Energy bounds for the spin-3/2 Heisenberg chain with random bonds

An infinite chain has spins Sₙ of length 3/2 (ħ = 1). A bond of type A adds −Sₙ·Sₙ₊₁ to H, and one of type B adds Sₙ·Sₙ₊₁. Each bond is independently A with probability 1/2. Bound the ground-state energy per site, e.

Bounds are rounded outwards (lower ones down, upper ones up). Gaps and percentages come from the printed numbers.

Share each term equally among the windows of three spins that hold it. H is the sum of the windows' operators, so e is at least the mean of their lowest levels.

bonds | frequency | operator | lowest level
AA | 1/4 | −0.5 S₁·S₂ − 0.5 S₂·S₃ | −2.25
AB | 1/4 | −0.5 S₁·S₂ + 0.5 S₂·S₃ | −2.7156
BA | 1/4 | 0.5 S₁·S₂ − 0.5 S₂·S₃ | −2.7156
BB | 1/4 | 0.5 S₁·S₂ + 0.5 S₂·S₃ | −3

So e ≥ −2.6703.

On four spins equal shares give −2.6516. Shares may depend on the word, if they still add up along the chain. These optimized and rounded ones do better:

bonds | frequency | operator | lowest level
AAA | 1/8 | −0.15 S₁·S₂ − 0.7 S₂·S₃ − 0.15 S₃·S₄ | −2.25
AAB | 1/8 | −0.15 S₁·S₂ − 0.4 S₂·S₃ + 0.1 S₃·S₄ | −1.5289
ABA | 1/8 | −0.45 S₁·S₂ + 0.8 S₂·S₃ − 0.45 S₃·S₄ | −4.5581
ABB | 1/8 | −0.45 S₁·S₂ + 0.6 S₂·S₃ + 0.3 S₃·S₄ | −3.6173
BAA | 1/8 | 0.1 S₁·S₂ − 0.4 S₂·S₃ − 0.15 S₃·S₄ | −1.5289
BAB | 1/8 | 0.1 S₁·S₂ − 0.1 S₂·S₃ + 0.1 S₃·S₄ | −0.8821
BBA | 1/8 | 0.3 S₁·S₂ + 0.6 S₂·S₃ − 0.45 S₃·S₄ | −3.6173
BBB | 1/8 | 0.3 S₁·S₂ + 0.4 S₂·S₃ + 0.3 S₃·S₄ | −3.0213

So e ≥ −2.6255.

From above, cut the chain into blocks in symmetrized ground states, so that cut bonds average to zero. For example, open blocks have ground energies −2.250 for A, −3.750 for B, −6.750 for AAA, −7.603 for AAB, −7.606 for ABA, −8.037 for ABB, −8.821 for BAB and −9.181 for BBB. Cuts chosen from left to right, each after seeing the bonds of the longest allowed block and the next bond, give e ≤ −1.49999 for blocks of up to 2 spins, −2.008 for 4 and −2.186 for 6.

In the optimized lower bounds below, each window may pass to the next any operator on their common spins, which can beat the shares printed above. A gap is the distance to −2.186, as a fraction of |e| ≈ 2.186.

spins | words | equal shares | gap | optimized | gap | time
3 | 4 | −2.6703 | 22% | −2.6703 | 22% | 0.2 s
4 | 8 | −2.6516 | 21% | −2.616 | 20% | 1 s
5 | 16 | −2.610 | 19% | −2.579 | 18% | 6 s

Hence −2.579 ≤ e ≤ −2.186. The lower bound comes from the optimized windows of five spins in this table, by a separate certificate that is not printed. As an uncertified estimate, a matrix-product state on a typical sample of 1500 bonds has −2.535 per site, which suggests that roughly 89% of this gap is the upper bound's.